An expectation value from energy bounds for a quadratic-plus-sextic potential on the line

(a) A particle on the line has H = −d²/dx² + V with V = 9x⁶ − x²/2 (ħ²/2m = 1). E₀ is its lowest energy. Enclose ⟨x²⟩₀, the average in the eigenstate of energy E₀.
(b) E₀ is its lowest energy among odd states. The rest is as in (a).

Bounds are rounded outwards (lower ones down, upper ones up). Gaps and percentages come from the rounded numbers as printed.

(a) The ground state has no node, so work among even states. By symmetry all formulas are written for x > 0.

If H + λO ≥ e, then E₀ + λ⟨O⟩₀ ≥ e. With an upper bound on E₀, each sign of λ bounds ⟨O⟩₀ from one side. Here O = x². Take ψ = (1 + 2x²)φ with φ = e^(−5x²/2), so that ψ′/φ = −10x³ − x. Averaging over the normalized φ², ⟨xⁿ⁺²⟩/⟨xⁿ⟩ = (n + 1)/10, so ⟨x²⟩ = 1/10, ⟨x⁴⟩ = 3/100, ⟨x⁶⟩ = 3/200, ⟨x⁸⟩ = 21/2000 and ⟨x¹⁰⟩ = 189/20000. Then
  norm = ⟨4x⁴ + 4x² + 1⟩ = 3/25 + 2/5 + 1 = 38/25
  kinetic = ⟨100x⁶ + 20x⁴ + x²⟩ = 3/2 + 3/5 + 1/10 = 11/5
  potential = ⟨36x¹⁰ + 36x⁸ + 7x⁶ − 2x⁴ − x²/2⟩ = 1701/5000 + 189/500 + 21/200 − 3/50 − 1/20 = 1783/2500
and E₀ ≤ (11/5 + 1783/2500)/(38/25) = 7283/3800 < 1.917. That decimal is used below.

For real W(x), integrating ‖ψ′ + Wψ‖² by parts gives H = A†A + U, with A = d/dx + W and U = V + W′ − W² (W(0) = 0 leaves no boundary term). As A†A ≥ 0, H ≥ inf U, and a number lies under U if the difference can be written with no negative term.

With λ = 7, V becomes 9x⁶ + 13x²/2. For W = 7x³/4 − 7x²/12 + 37x/12,
  W′ = 21x²/4 − 7x/6 + 37/12 and W² = 49x⁶/16 − 49x⁵/24 + 1603x⁴/144 − 259x³/72 + 1369x²/144
  U = 95x⁶/16 + 49x⁵/24 − 1603x⁴/144 + 259x³/72 + 323x²/144 − 7x/6 + 37/12
  U − 47/16 = (x − 2/3)²[(x − 1/4)²(95x²/16 + 1653x/128 + 21/4) + 57x²/256 + 363x/2048] + 5x⁵/384 + 79x⁴/768 ≥ 0
so H + 7O ≥ 47/16 > 2.937. Hence ⟨O⟩₀ ≥ (47/16 − 1.917)/7 = 2041/14000 > 0.145.

With λ = −3, V becomes 9x⁶ − 7x²/2. For W = 69x³/25 − 16x²/25 + 7x/5,
  W′ = 207x²/25 − 32x/25 + 7/5 and W² = 4761x⁶/625 − 2208x⁵/625 + 5086x⁴/625 − 224x³/125 + 49x²/25
  U = 864x⁶/625 + 2208x⁵/625 − 5086x⁴/625 + 224x³/125 + 141x²/50 − 32x/25 + 7/5
  U − 5/4 = (x − 5/6)²[(x − 1/4)²(864x²/625 + 4032x/625 + 432/125) + 48x³/625 + 792x²/3125] + 188x⁴/3125 + 26x³/1875 ≥ 0
so H − 3O ≥ 5/4 = 1.25. Hence ⟨O⟩₀ ≤ (5/4 − 1.917)/(−3) = 667/3000 < 0.223.

So 0.145 ≤ ⟨x²⟩₀ ≤ 0.223, a gap of 35% of the observable's standard deviation (0.226). Numerically (uncertified) ⟨x²⟩₀ ≈ 0.1814. On the same scale the lower bound misses it by 16%, and the upper by 18%.

(b) Writing ψ = xf(|x|) makes f a radial function in 3 dimensions, with ∇²f = f″ + 2f′/x and weight x². Below, x stands for |x|.

Take f = (1 + 3x²)φ with φ = e^(−3x²), so that f′/φ = −18x³. Averaging over the normalized φ², ⟨xⁿ⁺²⟩/⟨xⁿ⟩ = (n + 3)/12, so ⟨x²⟩ = 1/4, ⟨x⁴⟩ = 5/48, ⟨x⁶⟩ = 35/576, ⟨x⁸⟩ = 35/768 and ⟨x¹⁰⟩ = 385/9216. Then
  norm = ⟨9x⁴ + 6x² + 1⟩ = 15/16 + 3/2 + 1 = 55/16
  kinetic = ⟨324x⁶⟩ = 315/16
  potential = ⟨81x¹⁰ + 54x⁸ + 9x⁶/2 − 3x⁴ − x²/2⟩ = 3465/1024 + 315/128 + 35/128 − 5/16 − 1/8 = 5817/1024
and E₀ ≤ (315/16 + 5817/1024)/(55/16) = 25977/3520 < 7.380. That decimal is used below.

For real W(x), integrating ‖f′ + Wf‖² by parts gives H = A†A + U, with A = d/dx + W and U = V + div W − W², where div W = W′ + 2W/x (it is enough to treat f that vanish near x = 0).

With λ = 4, V becomes 9x⁶ + 7x²/2. For W = 3x³/2 + 23x/8,
  div W = 15x²/2 + 69/8 and W² = 9x⁶/4 + 69x⁴/8 + 529x²/64
  U = 27x⁶/4 − 69x⁴/8 + 175x²/64 + 69/8
  U − 43/5 = 27x⁶/4 − 69x⁴/8 + 175x²/64 + 1/40 = (27/4)x²(x² − 13/20)² + (3/20)(x² − 47/120)² + 191/96000 ≥ 0
so H + 4O ≥ 43/5 = 8.6. Hence ⟨O⟩₀ ≥ (43/5 − 7.38)/4 = 61/200 = 0.305.

With λ = −4, V becomes 9x⁶ − 9x²/2. For W = 17x³/8 + 7x/4,
  div W = 85x²/8 + 21/4 and W² = 289x⁶/64 + 119x⁴/16 + 49x²/16
  U = 287x⁶/64 − 119x⁴/16 + 49x²/16 + 21/4
  U − 26/5 = 287x⁶/64 − 119x⁴/16 + 49x²/16 + 1/20 = (x² − 5/6)²(287x²/64 + 7/192) + 7x²/768 + 853/34560 ≥ 0
so H − 4O ≥ 26/5 = 5.2. Hence ⟨O⟩₀ ≤ (26/5 − 7.38)/(−4) = 109/200 = 0.545.

So 0.305 ≤ ⟨x²⟩₀ ≤ 0.545, a gap of 81% of the observable's standard deviation (0.298). Numerically (uncertified) ⟨x²⟩₀ ≈ 0.4194. On the same scale the lower bound misses it by 38%, and the upper by 42%.